The ⁵D terms of g⁴ with a reversed quadrupole force: a test of Hund's second rule by pair counting

Four electrons occupy the 18 states of one l = 4 shell, without spin–orbit coupling. With n_λ the number of pairs of orbital angular momentum λ,
H = 79 n₀ − 100 n₁ − 46 n₂ − 53 n₃ + 23 n₄ + 31 n₅ + 72 n₆ − 2 n₇ − 38 n₈,
scaled and rounded from Coulomb repulsion on a sphere's surface, with the monopole part dropped and the quadrupole part reversed. Bound E, the lowest of the two ⁵D terms, and compare it with the term that Hund's rules pick.

Bounds are rounded outwards (lower ones down, upper ones up), the certificate's collected terms down, and the distance to Hund's term down. Gaps and percentages come from the printed numbers.

Hund's term ⁵N occurs once and contains the determinant with m = 4, 3, 2, 1 up. That has n₃ = 50/99, n₅ ≈ 1.68 and n₇ ≈ 3.81, so, from the unrounded numbers, E(⁵N) ≈ 17.81.

Minimizing ⟨H⟩ over mean n_λ ≥ 0, under conditions that every state obeys, bounds E from below. Of the 6 pairs, spin 2 makes Y = n₁ + n₃ + n₅ + n₇ = S(S + 1)/2 + 3·4·2/8 = 6 triplets. L = 2 fixes X = 2 n₁ + 6 n₂ + 12 n₃ + 20 n₄ + 30 n₅ + 42 n₆ + 56 n₇ + 72 n₈ at 6 + 4·2·20 = 166. So E ≥ −320.6, at n₁ = 85/27 and n₇ = 77/27. The squares of the charge and spin multipoles of rank k ≤ 8 can't be negative: G_k = 4 + 2 Σ R_k n_λ ≥ 0 and G′_k = 12 + 2 (Σ_(λ odd) − 3 Σ_(λ even)) R_k n_λ ≥ 0, with the 6j symbol R_k = 9(−1)^λ{4 4 λ; 4 4 k}. With v particles unpaired (the seniority), the quasi-spin Casimir gives n₀ = (4 − v)(16 − v)/36. Only v = 4 occurs here, so n₀ = 0.

Each step imposes the violated condition that raises the bound most. Bounds come from the unrounded minima.
1. G₃ = 4 − (770 n₀ + 539 n₁ + 167 n₂ − 191 n₃ − 365 n₄ − 245 n₅ + 119 n₆ + 392 n₇ − 196 n₈)/385 is −3.31 there. Imposing G₃ ≥ 0 gives E ≥ −268.2, at n₁ ≈ 1.67, n₃ ≈ 1.81 and n₇ ≈ 2.52. In its place, G₈ (which was −1.0) would give −282.8.
Now all 16 hold. For a certificate, subtract the conditions with rounded multipliers, collect terms, and give all 6 pairs the lowest coefficient:
H ≥ H − 15.81 G₃ − 87.39 (Y − 6) − 1.703 (X − 166)
≥ 743.79 + 110.62 n₀ − 168.67 n₁ − 49.37 n₂ − 168.67 n₃ − 26.05 n₄ − 117.55 n₅ + 5.36 n₆ − 168.67 n₇ − 168.67 n₈
≥ 743.79 − 6·168.67 ≥ −268.3. The unrounded certificate, which isn't printed, proves the stronger −268.2.

The best ⁵D vector in 11 determinants, with n_λ ≈ 0, 1.50, 0, 1.43, 0, 1.01, 0, 2.06, 0, gives E ≤ −198.4. Its excess of 69.9 over −268.3 comes from the certificate's terms (multiplier times value in the unrounded state), led by 51.12·1.01 for n₅ (74%) and 15.81·1.15 for G₃ (26%). The linear program (4 ms) leaves a gap of 32% of 216.2, that vector's distance to ⁵N. For O cubic in the fermion operators, O†O + OO† ≥ 0 has no three-body part. These T1 and T2 conditions (0.2 s) raise the bound to −231.3 (gap 15%).
So −249.2 ≤ E − E(⁵N) ≤ −216.2, with the lower bound from the run with T1 and T2, whose own certificate isn't printed. The trial state proves that ⁵N isn't the ground term.

Lower and upper bounds on the lowest term of each of these types, measured from ⁵N:
term | how many | linear program | + T1, T2 | at most
⁵S | 1 | −296.4 | −259.3 | −224.6
⁵D | 2 | −286.1 | −249.2 | −216.2
⁵F | 1 | −275.9 | −236.1 | −112.6
⁵G | 2 | −262.3 | −218.7 | −180.3
⁵H | 1 | −245.3 | −196.9 | −141.8
⁵I | 2 | −224.8 | −170.8 | −148.3
⁵K | 1 | −201.0 | −140.3 | −29.7
⁵L | 1 | −173.7 | −105.4 | −81.8